Local energies of the spin-(1, 3/2) Ising chain with single-ion anisotropy and a field along x

Each cell n ∈ ℤ has spins aₙ and bₙ of lengths 1 and 3/2 (ħ = 1), and

H = Σₙ [−aᶻₙbᶻₙ − bᶻₙaᶻₙ₊₁ + (aᶻₙ)² + (bᶻₙ)² − 1.5 (aˣₙ + bˣₙ)].

Bound the ground-state energy per cell, e, by Barta's inequality with Jastrow functions.

Bounds are rounded outwards (lower ones down, upper ones and ⟨H⟩ up). Gaps come from the printed bounds.

No off-diagonal element in the z basis is positive. The ground state is then nonnegative, so for any ψ > 0, e is an average of the local energy Hψ/ψ per cell over configurations, and at least its minimum. For spins of length s and z component m, put ψ = φ Π √binomial(2s, s + m). A step from m to m ± 1 then contributes s ∓ m in place of a square root. A pattern lists the sites in the order a₁, b₁, a₂, … and repeats. In patterns, +, 0 and − are m = 1, 0 and −1. Single and double arrows are m = ±½ and ±3/2.

For φ = 1 the local energy is −3.5 on +⇑, −1.5 on +↓ and 2.5 on +⇓, and a search of all patterns finds nothing lower than −3.5.

For φ = Πₙ u^((aᶻₙ)² + (bᶻₙ)²) v^(2 (aᶻₙbᶻₙ + bᶻₙaᶻₙ₊₁)), lowering aᶻₙ multiplies φ by u^(−2aᶻₙ + 1) v^(−2bᶻₙ₋₁ − 2bᶻₙ); lowering bᶻₙ, by u^(−2bᶻₙ + 1) v^(−2aᶻₙ − 2aᶻₙ₊₁) (with the values before the move).

pattern | local energy | at u = 4/5, v = 19/17
+⇑ | 0.25 − 2.25u⁻²v⁻⁴ − 1.5u⁻¹v⁻⁶ | −2.96511
+↑ | 0.25 − 1.5(u⁻¹v⁻² + v⁻⁴) − 0.75u²v⁴ | −2.9613
+↓ | 2.25 − 1.5(u⁻¹v² + v⁴) − 0.75u²v⁻⁴ | −2.7403
+⇓ | 6.25 − 2.25u⁻²v⁴ − 1.5u⁻¹v⁶ | −2.8901
0↑ | −1.25 − 0.75(uv⁻² + uv² + u²) | −2.9598

Each piece of the local energy depends on at most three consecutive spins, so a configuration is a path through overlapping words, and the lowest is a cycle. The table shows a few, including the lowest from a search of them all, the pattern +⇑, so e ≥ −2.9652.

A matrix-product state of bond dimension 16 gives e ≤ −2.8394. Each row below optimizes one factor for every product of z components of its type and of even degree. Distances count places in the order above. The factors printed above were simplified, so a row of the same type can do better. A gap is the distance to −2.8394 as a fraction of that bound's depth below the infinite-temperature energy of 23/12.

products | factors | e ≥ | gap | some lowest patterns | ⟨H⟩ in ψ | time
one site | 2 | −3.5 | 14% | +⇑, +↑, 0↓ | −2.49999 | 0.01 s
pairs, distance ≤ 1 | 4 | −2.958 | 2.5% | +⇑, +↑, 0↓ | −2.8340 | 0.01 s
pairs, distance ≤ 2 | 6 | −2.887 | 1.0% | +⇑, −⇑, +⇑+↑ | −2.83853 | 0.02 s
pairs, distance ≤ 3 | 8 | −2.883 | 0.92% | −⇑, +↑0↑, +⇓−⇓ | not computed | 0.1 s
degree ≤ 4, distance ≤ 1 | 8 | −2.925 | 1.8% | +⇑, +↑, +↓ | −2.8362 | 0.03 s
degree ≤ 4, distance ≤ 2 | 20 | −2.853 | 0.29% | +⇑, +↑, 0↑ | −2.83931 | 0.4 s

So local energies and that state give −2.853 ≤ e ≤ −2.8394. The lower bound comes from the optimized factors of the row “degree ≤ 4, distance ≤ 2”, by a separate certificate that is not printed. For comparison, locally translation-invariant density matrices on four spins give e ≥ −2.8438 (0.2 s), a gap of 0.0044, which is 3.1 times narrower than the 0.0136 of local energies. Altogether, with those density matrices, −2.8438 ≤ e ≤ −2.8394.